Weighted clusters for the spin-1/2 Heisenberg model on a modulated checkerboard lattice, J = (1, 0.3, 1, 0.5)

Spins 1/2 sit on an infinite checkerboard lattice with a periodic pattern of couplings. Its 2D cell has eight sites (A1 to A4, B1 to B4), and A4(1,0) is A4 shifted by (1,0) cells. Each cell's 24 bonds form four symmetry classes:
class 1, J₁ = 1: A1–A2, A1–A4(1,0), A2–A3(1,0), A3–A4 (making squares)
class 2, J₂ = 0.3: B1–B2, B1–B3(0,−1), B2–B4(0,−1), B3–B4 (making squares)
class 3, J₃ = 1: A1–B2, A1–B3, A2–B1, A2–B4(1,−1), A3–B2, A3–B3, A4–B1(−1,1), A4–B4 (making squares)
class 4, J₄ = 0.5: A1–B1, A1–B1(0,1), A2–B2, A2–B2(1,0), A3–B4, A3–B4(0,−1), A4–B3, A4–B3(−1,0) (making chains)
H = Σ J Sᵢ·Sⱼ counts each bond once, with ħ = 1. Bound the ground-state energy per site, e.

Bounds are rounded outwards (lower ones down, upper ones up), and a tiny safety margin can shift even round values. Unless stated otherwise, gaps and percentages come from the printed numbers.

Let c₁, c₂, c₃, c₄ be the means of ⟨S·S⟩ over each class. Then e = 0.5 c₁ + 0.15 c₂ + c₃ + 0.5 c₄. Adding angular momenta shows 2c₃ ≥ −1 on a two-arm star (A1, B2, B3), 2c₂ + 2c₃ ≥ −3/2 on a four-arm star (B1, A2, B2, B3(0,−1), A4(1,−1)) and c₁ + c₃ + c₄ ≥ −3/4 on a triangle (A1, A2, B1). Multiplying by 0.175, 0.075 and 0.5 and summing gives e ≥ −0.6625.

Any state bounds e from above. These repeat a unit along the given cell vectors, perhaps with commuting or disjoint gates on top, so that interval arithmetic can evaluate them on the infinite lattice.
optimized unit | repeated by | e ≤
eight unentangled spins | (1,0) (0,1) | −0.2875 + 10⁻⁶
eight spins with 24 commuting gates exp(−iθSᶻSᶻ), one a bond, in local axes | (1,0) (0,1) | −0.4443
one 16-site and one 8-site cluster | (1,1) (1,−2) | −0.4854
one 16-site cluster joined by two 4-site gates | (1,1) (1,−1) | −0.5088

For Anderson's cluster bound, spread one cell's total couplings, 4 for c₁, 1.2 for c₂, 8 for c₃ and 4 for c₄, over the matching terms in a cluster, to make an operator W. Averaged over its symmetry copies, ⟨W⟩ = 8e in the ground state, so e ≥ λ/8 for its lowest eigenvalue λ. The weights can be tuned, and other terms added with weights that cancel over equivalent places, since neither changes that average. These are six of 49 clusters tried with tuned weights, each the best trade-off of bound and simplicity in its size range, except IV, picked as a weaker contrast:
I, a tetrahedron with two of its twelve neighbours: A1, A2, B1, B2, B3, B4(1,−1)
II, A1 with its six neighbours and one further site: A1, B2, B3, A3, A2, A4(1,0), B1, B1(0,1)
III, A1 with its six neighbours and four further sites: A1, A2, A4(1,0), A3(1,0), B2, B3, A3, B1, B1(0,1), B4(1,0), B4(1,−1)
IV, a class-2 square with its eight neighbours: B1, B2, B4(0,−1), B3(0,−1), A1, A2, A3, A1(0,−1), A2(−1,0), A3(0,−1), A4(0,−1), A4(1,−1)
V, A1 with its six neighbours and six further sites: A1, A2, A4(1,0), A3(1,0), B2, B3, A3, B1, B1(0,1), B4, B4(0,−1), B4(1,0), B4(1,−1)
VI, a class-1 square with its eight neighbours and four further sites: A1, A2, A3(1,0), A4(1,0), B1, B2, B3, B1(0,1), B2(1,0), B3(1,0), B4(1,0), B4(1,−1), A3, A1(1,0), A2(0,1), A4(1,−1)

The table has certified lower bounds on e, with the number of free weights in brackets. The gap is from a row's best bound to the best trial state's energy, relative to that energy's magnitude, 0.5088.
cluster | sites | bonds by class | equal weights | tuned weights | added pair terms | added four-site terms | gap | seconds
I | 6 | 1+1+4+2 | −0.6126 | −0.5783 (1) | none free | none free | 14% | <0.1
II | 8 | 2+2+6+4 | −0.6042 | −0.5214 (3) | none free | none free | 2.5% | 0.1
III | 11 | 4+2+8+6 | −0.5511 | −0.5190 (6) | −0.5179 (14) | −0.5174 (139) | 1.7% | 8
IV | 12 | 4+4+8+8 | −0.6073 | none free | none free | none free | 19% | <0.1
V | 13 | 4+4+8+8 | −0.5438 | −0.5171 (8) | −0.5164 (19) | not run | 1.5% | 2
VI | 16 | 4+4+16+8 | −0.5556 | −0.5172 (1) | none free | not run | 1.7% | 11
On V, tuned weights close 76% of the gap from −0.5438 and added pair terms 2.0%. The 11 sites of III beat the 12 of IV by 0.0899.

Number the sites of V from 1 to 13. Each row's terms share its weight evenly.
for | terms | equal weight | mean in a ground state of that W | tuned weight
c₁ | 1–2, 1–3 | 2 | −0.135 | 3.61
c₁ | 2–4, 3–4 | 2 | −0.362 | 0.39
c₂ | 5–8, 6–9 | 0.6 | −0.130 | 0.89
c₂ | 5–11, 6–10 | 0.6 | 0.112 | 0.31
c₃ | 1–5, 1–6 | 2 | −0.478 | 5.69
c₃ | 2–8, 3–9 | 2 | −0.408 | 1.09
c₃ | 2–13, 3–12 | 2 | −0.431 | 0.88
c₃ | 5–7, 6–7 | 2 | −0.463 | 0.34
c₄ | 1–8, 1–9 | 1 | 0.080 | 1.74
c₄ | 2–5, 3–6 | 1 | 0.099 | 1.86
c₄ | 4–12, 4–13 | 1 | 0.218 | 0.21
c₄ | 7–10, 7–11 | 1 | −0.182 | 0.19
Equal weights let c₄ be −0.182 on 7–10 but 0.218 on the equivalent 4–12. Tuning gives these two terms the weights 0.095 and 0.11, and both means become 0.057 in a mixture of the tuned W's lowest states. For total Sᶻ = 1/2, 3/2, 5/2, 7/2, 9/2, W's lowest levels are −4.1377, −4.1377, −4.1362, −3.8023, −3.1235, and no other sector goes below the least of them. With these rounded weights, interval Cholesky factorization proves W ≥ −4.1377, so e ≥ −0.5173. The table's −0.5171 comes from a separate certificate, with the weights tuned to seven decimals.

That optimum still tells apart operators that the lattice makes equivalent. Added terms equalize the sets (a) and (b) in turn, each the best of up to four tried, using three of the eleven further free weights.
set | added terms | mean just before its turn | weight
(a) | S·S on 1–10, 1–11 | 0.042 | −0.138
(a) | S·S on 7–8, 7–9 | 0.073 | 0.138
(b) | S·S on 1–12, 1–13 | 0.073 | −0.101
(b) | S·S on 2–6, 3–5 | 0.084 | 0.062
(b) | S·S on 4–8, 4–9 | 0.098 | 0.039
The twelve earlier weights are now 3.661, 0.339, 1.047, 0.153, 6.017, 0.967, 0.738, 0.278, 1.866, 1.859, 0.153, 0.122. With this rounding, W ≥ −4.1335, so e ≥ −0.5167, a gain of 0.0006. With unrounded weights, the two steps bring 76% and 24% of the gain. The table's −0.5164 comes from a separate certificate, with all 19 free weights tuned to seven decimals.

The best lower bound is the table's entry for V with added pair terms, whose certificate isn't printed. So −0.5164 ≤ e ≤ −0.5088, which is 0.2213 to 0.2289 below the unentangled state's −0.2875. Diagonalizing 16 sites with periods (1,1) (1,−1) gives an uncertified −0.5170, which the lower bound rules out for the infinite lattice.
uncertified mean | optimum of cluster V | best trial state | difference × coefficient in e
c₁ | −0.1111 | −0.0679 | 0.0216
c₂ | −0.0598 | −0.0231 | 0.0055
c₃ | −0.4756 | −0.4880 | −0.0124
c₄ | 0.0476 | 0.0331 | −0.0073
The last column adds up to 0.0074, which differs from cluster V's gap of 0.0076 owing to rounding.

Retuning cluster V, without added terms, at other values of J₂ gives these bounds, beside its uncertified means:
J₂ | e ≥ | c₁ | c₂ | c₃ | c₄
−0.3 | −0.5355 | −0.02 | 0.13 | −0.45 | −0.10
−0.1 | −0.5243 | −0.04 | 0.09 | −0.47 | −0.07
0.1 | −0.5170 | −0.06 | 0.05 | −0.48 | −0.03
0.5 | −0.5301 | −0.20 | −0.19 | −0.45 | 0.13
0.7 | −0.5536 | −0.28 | −0.28 | −0.41 | 0.17
1.1 | −0.6203 | −0.36 | −0.38 | −0.33 | 0.19
Used as a trial state at another J₂, the original ground state has energy e + (0.5 c₂)(J₂ − 0.3), which can't be below that row's bound. Since e ≤ −0.5088, J₂ = 0.5 gives c₂ ≥ (−0.5301 + 0.5088)/0.1 ≥ −0.213 and J₂ = −0.1 gives c₂ ≤ (−0.5243 + 0.5088)/(−0.2) ≤ 0.078.